12 repelling beads joined by 11 springs into a tree

Classical beads a to l move in three dimensions. Each of the springs ab, bc, cd, ck, de, dg, di, dj, ef, gh, kl has the energy r²/2, and each of the 66 pairs of beads adds 1/r, r being their distance. Springs can cross. Enclose the lowest energy E₀.

Bounds are rounded outwards (lower ones down, upper ones up), the best c down, and energies in other dimensions up. Unless stated otherwise, gaps come from the printed bounds.

For any w > 0, 1/r ≥ m(w) − wr²/2 with m = (3/2)w^(1/3), and equality at w = 1/r³. Giving each pair a weight w leaves Σ m(w) plus a quadratic form in the positions, with the matrix Ω = L − L(w), where L is the springs' graph Laplacian and L(w) that of the weights. So Ω ⪰ 0 proves E₀ ≥ Σ m(w).

Equal weights. The degrees are 1, 2, 3, 5, 2, 1, 2, 1, 1, 1, 2, 1, and det(λ − L) = λ(λ − 1)(λ² − 3λ + 1)²(λ⁶ − 15λ⁵ + 81λ⁴ − 197λ³ + 219λ² − 97λ + 12). Its lowest nonzero root, 0.1971, must cover the eigenvalue 12w of L(w), so w = 0.01642 (rounded down) and E₀ ≥ 25.16.

Paths. There are 11, 17, 20, 14, 4 pairs at graph distances D = 1, 2, 3, 4, 5. Try w = c/D³. By Cauchy–Schwarz a pair's r² is at most D times the sum of r² along a shortest path, so it loads each spring there by c/D², shared equally among such paths. The loads, divided by c, are
cd: 1 + 6/4 + 12/9 + 12/16 + 4/25 = 4.7433
de dg: 1 + 5/4 + 7/9 + 5/16 + 2/25 = 3.4203
bc ck: 1 + 3/4 + 7/9 + 7/16 + 2/25 = 3.0453
di dj: 1 + 4/4 + 4/9 + 2/16 = 2.5694
ef gh: 1 + 1/4 + 4/9 + 3/16 + 2/25 = 1.9619
ab kl: 1 + 1/4 + 2/9 + 5/16 + 2/25 = 1.8647
Loads up to 1 keep Ω ⪰ 0, so c ≈ 0.2108. The unrounded c gives m ≈ 0.89275, 0.44638, 0.29758, 0.22319, 0.17855 and E₀ ≥ 27.19. Testing Ω directly allows c = 0.3335, for 31.69.

Free weights. E is convex in the Gram matrix of the beads, so its minimum in 11 dimensions is easy to find, and its unrounded distances give the best w, here rounded down.
pairs | D | r | w | m | r in 3D
ab kl | 1 | 1.200 | 0.578 | 1.2495 | 1.20
bc ck | 1 | 1.501 | 0.295 | 0.9985 | 1.50
cd | 1 | 2.002 | 0.124 | 0.7480 | 2.03
de dg | 1 | 1.638 | 0.227 | 0.9150 | 1.66
di dj | 1 | 1.330 | 0.425 | 1.1278 | 1.29
ef gh | 1 | 1.224 | 0.545 | 1.2252 | 1.23
ac cl | 2 | 2.701 | 0.0507 | 0.5552 | 2.70
bd dk | 2 | 3.209 | 0.0302 | 0.4671 | 3.25
bk | 2 | 2.222 | 0.0911 | 0.6749 | 2.19
ce cg | 2 | 3.157 | 0.0317 | 0.4747 | 3.33
ci cj | 2 | 2.638 | 0.0544 | 0.5684 | 2.45
df dh | 2 | 2.860 | 0.0427 | 0.5243 | 2.88
eg | 2 | 2.534 | 0.0614 | 0.5918 | 2.59
ei ej gi gj | 2 | 2.228 | 0.0904 | 0.6732 | 2.08
ij | 2 | 2.071 | 0.112 | 0.7230 | 2.58
ad dl | 3 | 4.323 | 0.0123 | 0.3463 | 4.37
ak bl | 3 | 3.195 | 0.0306 | 0.4692 | 3.15
be bg ek gk | 3 | 4.233 | 0.0131 | 0.3536 | 4.10–4.74
bi bj ik jk | 3 | 3.718 | 0.0194 | 0.4030 | 3.54
cf ch | 3 | 4.252 | 0.013 | 0.3527 | 4.46
eh fg | 3 | 3.559 | 0.0221 | 0.4209 | 3.61
fi fj hi hj | 3 | 3.281 | 0.0283 | 0.4571 | 3.13
ae ag el gl | 4 | 5.263 | 0.00686 | 0.2850 | 4.99–5.91
ai aj il jl | 4 | 4.762 | 0.00926 | 0.3150 | 4.60
al | 4 | 3.946 | 0.0162 | 0.3795 | 3.87
bf bh fk hk | 4 | 5.231 | 0.00698 | 0.2867 | 5.02–5.91
fh | 4 | 4.408 | 0.0116 | 0.3396 | 4.46
af ah fl hl | 5 | 6.184 | 0.00422 | 0.2424 | 5.75–7.10
Ω has the diagonal 0.272, 0.896, 1.986, 3.402, 0.892, 0.287, 0.892, 0.287, 0.114, 0.114, 0.896, 0.272, and exact elimination finds only the positive pivots 0.272, 0.240, 0.345, 1.76, 0.675, 0.004, 0.150, 0.0008, 0.001, 0.001, 0.007. So E₀ ≥ 34.91. Weights of 14 digits (<0.01 s) give 34.93, and with the best of 150 descents in 3D,
34.93 ≤ E₀ ≤ 35.05.

Relative to the upper bound, the gap is 28% with equal weights, 22% with paths, 9.6% with the best c and 0.34% with free weights. The relaxed optimum spans 5 dimensions (numerically), with Σx² = 49.0, 12.9, 10.3, 3.39, 2.15 along its principal axes. The trial has Σx² = 53.8, 23.2, 3.34. Of the gap, from unrounded values, 0.2% is the quadratic form Ω, and the tangents lose 99.8%, led by the rows of ij (33.1%), ei (11.0%) and af (10.4%). The best energies found in 1D (50.53) and in 2D (35.51) obey the same bound.